Sum-rule bounds on the Van Vleck susceptibility of HSiBr

HSiBr lies in the yz plane, with z pointing from Si to Br and H on the +y side. It has Si–H = 1.54 Å, Si–Br = 2.27 Å and ∠HSiBr = 95°. Ĥ is the Coulomb Hamiltonian of 8 electrons (42 more are frozen) in 8 orbitals: 17a′² 6a″² 18a′² 19a′² of Hartree–Fock (RHF) in aug-cc-pVDZ, and the 4 virtual combinations spanning their coupled response to a magnetic field along y. Its rounded integrals define a finite-basis problem, not the continuum one. Energies are in Eh, with totals counted from E(RHF) = −2861.898 Eh. The Fock levels are 17a′ −0.489 (52% on Br), 6a″ −0.434 (94% on Br), 18a′ −0.433 (83% on Br), 19a′ −0.348 (60% on Si), v₁ 0.006 (93% on Si), v₂ 0.290, v₃ 0.333 and v₄ 0.482. Percentages are uncertified weights of orbitals on atoms and, below, of vectors in excitations i → a of the RHF determinant (only the largest are listed).

ψ is the lowest of 900 ¹A′ states (in Cs). An excited state n, at ω above it, has strength s = |⟨n|L_y|ψ⟩|², with the electrons' angular momentum taken about the centre of nuclear charge. Bound ξ_yy = ½Σs/ω in atomic units, from the sums m_k = Σsωᵏ, which are expectation values in ψ, and a sharp floor under ω. Bounds are rounded outwards. Widths are taken from the printed bounds; other table entries, intermediate steps and diagnostics use unrounded values.

L_y takes ψ into 864 excited ¹A″ states, as 26% 19a′ → v₂, 14% 19a′ → v₁ and 13% 6a″ → v₃. The lowest (97% 19a′ → v₁) has ω ≥ Δ = 0.127. Both ψ and Δ come from an untimed diagonalization, and are then verified. The sums are m₀ = 9.49395, m₁ = 4.02754, m₂ = 2.02891 and m₃ = 1.14546. Putting every ω at Δ gives Unsöld's ξ_yy ≤ ½m₀/Δ = 4.7470/0.127 ≈ 37.4. The mean is a₁ = m₁/m₀ = 0.42422, so by convexity ξ_yy ≥ 4.7470/0.42422 ≈ 11.1. With the variance b₁² = m₂/m₀ − a₁² ≈ 0.03374, the worst case is a 2×2 matrix with elements a₁, b₁ and a* that has one level at Δ. That needs a* = 0.127 + 0.03374/(0.42422 − 0.127) ≈ 0.2405, so ξ_yy ≤ 4.7470/(0.42422 − 0.03374/0.2405) ≈ 16.8. From m₃ the true element is a₂ ≈ 0.4647, and 4.7470/(0.42422 − 0.03374/0.4647) ≈ 13.5 is a lower bound again. In general the sums through m_2k fix k Lanczos steps, and ξ_yy = ½m₀/(a₁ − b₁²/(a₂ − b₂²/…)). As the derivatives of 1/ω alternate in sign, this is too low when cut off after a_k (Gauss), and too high when closed by the a* that puts a pole at Δ (Radau):
k | a_k | b_k | a* | ξ_yy ≥ | ≤ | width/middle
1 | 0.4242 | 0.1837 | 0.2405 | 11.1 | 16.8 | 41%
2 | 0.4647 | 0.2519 | 0.4101 | 13.5 | 15.1 | 11%
3 | 0.7710 | 0.4484 | 0.6843 | 14.12 | 14.72 | 4.2%
4 | 1.178 | 0.5014 | 0.6363 | 14.37 | 14.60 | 1.6%
5 | 1.189 | 0.5808 | 0.7370 | 14.456 | 14.544 | 0.61%
6 | 1.134 | 0.6942 | 1.342 | 14.497 | 14.536 | 0.27%
7 | 1.870 | 0.7183 | 1.103 | 14.519 | 14.533 | 0.096%
8 | 1.740 | 0.9151 | 1.441 | 14.5258 | 14.5311 | 0.036%
9 | 2.114 | 0.9196 | 1.385 | 14.5286 | 14.5308 | 0.015%

The 9 steps take 5 ms. At k = 2, Gauss puts the rounded strengths 5.267 at 0.260 and 4.227 at 0.629, and Radau 1.668 at 0.127, 6.224 at 0.419 and 1.602 at 0.753. The uncertified spectrum's main lines are 0.935 at 0.127 (97% 19a′ → v₁), 1.05 at 0.215 (95% 18a′ → v₁) and 2.74 at 0.421 (93% 19a′ → v₂). Radau's pole at Δ gives 44% of its bound, and the real level 25% of ξ_yy. The upper side has 34% of the unrounded slack.

For comparison, coupled Hartree–Fock with all electrons and all of aug-cc-pVDZ gives ξ_yy = 20.4 (uncertified).